The ground-state spin of Ni₁₂ as a tube of 3 stacked squares

All 12 sites are Ni²⁺ (s = 1). H = Σ J Sᵢ·Sⱼ over 20 bonds (model values, cm⁻¹):
J = 12 on 1–4, 2–3, 9–12, 10–11
J = 8 on 1–2, 2–6, 3–4, 3–7, 4–8, 5–6, 5–8, 5–9, 6–7, 6–10, 7–8, 7–11, 9–10, 11–12
J = −4 on 1–5, 8–12
Without diagonalizing, which total spin from 0 to 12 has the least energy E(S)? M is the total Sᶻ.

Bounds, including those in the coupled state's steps, are rounded outwards (lower ones down, upper ones up) unless marked “about”. Differences and the percentage come from the printed bounds.

Lieb–Mattis fails on the loop 1–2–6–5–1, with its 3 antiferromagnetic bonds. A best collinear state turns 2, 4, 5, 7, 10, 12 down and frustrates 1–5, 8–12, for an energy −168 + 2×8 = −152 and |M| = 0.

S(A) sums the spins on the sites A, and a ⊗ b → c gives the sizes of two spins and of their sum. In a coupled state Sᵢ acts as gᵢS(A) (projection theorem), with g = 1 at first. Joining A to B adds the energy K times the product S(A)·S(B), where K = Σ J gᵢgⱼ over the bonds between them:
  Align S(1,3,8) to 3: g = 1/3.
  Align S(5,10,12) to 3: g = 1/3.
  S(5,10,12) with S₉, 3 ⊗ 1 → 2: product (6 − 12 − 2)/2 = −4, K = 2×8×(1/3) + 12×(1/3) = 28/3, energy −112/3; g scales by (12 − 4)/6 = 4/3 and −1/3.
  S(1,3,8) with S₄, 3 ⊗ 1 → 2: product (6 − 12 − 2)/2 = −4, K = 12×(1/3) + 2×8×(1/3) = 28/3, energy −112/3; g scales by (12 − 4)/6 = 4/3 and −1/3.
  S(1,3,4,8) with S₆, 2 ⊗ 1 → 3: product (12 − 6 − 2)/2 = 2, K = 0, energy 0; g scales by (6 + 2)/12 = 2/3 and 1/3.
  S(5,9,10,12) with S₇, 2 ⊗ 1 → 3: product (12 − 6 − 2)/2 = 2, K = 0, energy 0; g scales by (6 + 2)/12 = 2/3 and 1/3.
  S(1,3,4,6,8) with S₂, 3 ⊗ 1 → 2: product (6 − 12 − 2)/2 = −4, K = 8×(8/27) + 12×(8/27) + 8×(1/3) = 232/27, energy −928/27; g scales by (12 − 4)/6 = 4/3 and −1/3.
  S(1,2,3,4,6,8) with S(5,7,9,10,12), 2 ⊗ 3 → 1: product (2 − 6 − 12)/2 = −8, K = −2×4×(8/27)×(32/81) + 2×8×(1/3)×(32/81) + 2×8×(8/27)×(4/9) + 8×(1/3)×(4/9) + 8×(8/27)×(32/81) = 1312/243, energy < −43.193; g scales by (6 − 8)/2 = −1 and 2.
  S(1…10,12) with S₁₁, 1 ⊗ 1 → 0: product (0 − 2 − 2)/2 = −2, K = 8×(2/3) + 12×(16/27) + 8×(16/27) = 464/27, energy −928/27.
So min E ≤ −2×112/3 − 2×928/27 − 43.193 < −186.60, with S = 0. A matrix-product state certifies E(0) ≤ −199.21. Any sector with a lower bound above that is out.

Split H − 28M into solvable pieces, whose minima add up to a lower bound. M′ is a piece's own M:
  S₁·S₂ − 2M′ is least at 1 ⊗ 1 → 1: −1 − 2×1 = −3; likewise S₁₁·S₁₂
  −4 S₁·S₅ is least at 1 ⊗ 1 → 2: 4×(−1) = −4; likewise S₈·S₁₂
  2 S₂·S₃ − 2M′ is least at 1 ⊗ 1 → 0: 2×(−2) − 2×0 = −4; likewise S₁₀·S₁₁
  4 S₂·S₆ − 4M′ is least at 1 ⊗ 1 → 0: 4×(−2) − 4×0 = −8; likewise S₇·S₁₁
  2 S₃·S₇ − 2M′ is least at 1 ⊗ 1 → 0: 2×(−2) − 2×0 = −4; likewise S₆·S₁₀
  3 S₅·S₆ − 3M′ is least at 1 ⊗ 1 → 0: 3×(−2) − 3×0 = −6; likewise S₇·S₈
  6 S₅·S₈ − 6M′ is least at 1 ⊗ 1 → 0: 6×(−2) − 6×0 = −12
  S₂·S(1,3) − 2M′ is least at 1 ⊗ 2 → 1: −3 − 2×1 = −5; likewise S₁₁·S(10,12)
  6 S₄·S(1,8) − 12M′ is least at 1 ⊗ 2 → 1: 6×(−3) − 12×1 = −30; likewise S₉·S(5,12)
  S₆·S(2,5,10) is least at 1 ⊗ 3 → 2: −4; likewise S₇·S(3,8,11)
  6 S(1,3)·S(2,4) − 12M′ is least at 2 ⊗ 2 → 1: 6×(−5) − 12×1 = −42; likewise S(9,11)·S(10,12)
  3 S(2,7)·S(3,6) − 6M′ is least at 2 ⊗ 2 → 1: 3×(−5) − 6×1 = −21; likewise S(6,11)·S(7,10)
  2 S(3,8)·S(4,7) − 4M′ is least at 2 ⊗ 2 → 1: 2×(−5) − 4×1 = −14; likewise S(5,10)·S(6,9)
  2 S(5,7)·S(6,8) − 3M′ is least at 2 ⊗ 2 → 1: 2×(−5) − 3×1 = −13
Bonds in several pieces get their full J: 6 + 2×1 = 8 on 1–2; 2×6 = 12 on 1–4; 6 + 3 + 2 + 1 = 12 on 2–3; 4 + 3 + 1 = 8 on 2–6; 6 + 2 = 8 on 3–4, 4–8, 5–8; 3 + 2×2 + 1 = 8 on 3–7, 5–6; 2×3 + 2 = 8 on 6–7 (and bonds equivalent by symmetry). The pieces' fields total 2×12 + 2×2 = 28 on 1, 12; 12 + 6 + 4 + 3×2 = 28 on 2, 3, 10, 11; 2×12 + 4 = 28 on 4, 9; 12 + 6 + 4 + 2×3 = 28 on 5, 8; 2×6 + 2×4 + 2×3 + 2 = 28 on 6, 7. The sum is −2×3 − 2×4 − 2×4 − 2×8 − 2×4 − 2×6 − 12 − 2×5 − 2×30 − 2×4 − 2×42 − 2×21 − 2×14 − 13 = −315, so at M = S, E(S) ≥ −315 + 28S. That reaches −199.21 at S ≈ 4.14, and excludes S ≥ 5.

A moment bound minimizes ⟨H⟩ requiring only ⟨O†O⟩ ≥ 0 for spin polynomials O of a given degree, and that S² acts as S(S+1) in the moments used. Optimality adds two facts about a sector's lowest state: ⟨[H, Sᵢ·Sⱼ×Sₖ]⟩ = 0, and ⟨[O, [H, O]]⟩ ≥ 0 for O = Σ c Sᵢ·Sⱼ. Certified bounds on E(S) (costs are for S = 0), with a dash where one wasn't run:
S | multiplets | degree 1 (36 moments, <0.1 s) ≥ | degree 2 (1167, 2 s) ≥ | + optimality (1167, 3 s) ≥ | trial ≤
0 | 4213 | −304.01 | −200.90 | −200.40 | −199.21
1 | 11,298 | −301.37 | −198.06 | −197.53 | −195.53
2 | 15,026 | −295.31 | −190.59 | – | –
3 | 14,938 | −285.05 | −178.02 | – | –
4 | 12,078 | −270.22 | −160.44 | – | –
The spins not listed are already excluded.

Degree 1 removes none; degree 2 removes S = 1 to 4. E(0) is enclosed to 1.19 cm⁻¹ (0.60% of 199.21). So the ground state has S = 0, as the collinear state suggests. The lowest level of another spin lies between −197.53 + 199.21 = 1.68 and −195.53 + 200.4 = 4.87 cm⁻¹ higher. In H − hM, no higher spin crosses before h = 1.68 cm⁻¹, about 1.8 T at g = 2 (0.9337 cm⁻¹ per tesla).

Uncertified, symmetrized ⟨Sᵢ·Sⱼ⟩ at S = 0 in the last relaxation (trial state in brackets), for one bond of each symmetry class: −1.30 (−1.31) on 1–2, −1.57 (−1.55) on 1–4, −0.57 (−0.60) on 1–5, −1.45 (−1.43) on 2–3, −1.02 (−1.03) on 2–6, −1.15 (−1.15) on 3–4, −1.18 (−1.17) on 3–7, −1.06 (−1.07) on 4–8, −1.27 (−1.27) on 5–6, −1.39 (−1.37) on 5–8, −1.20 (−1.19) on 6–7.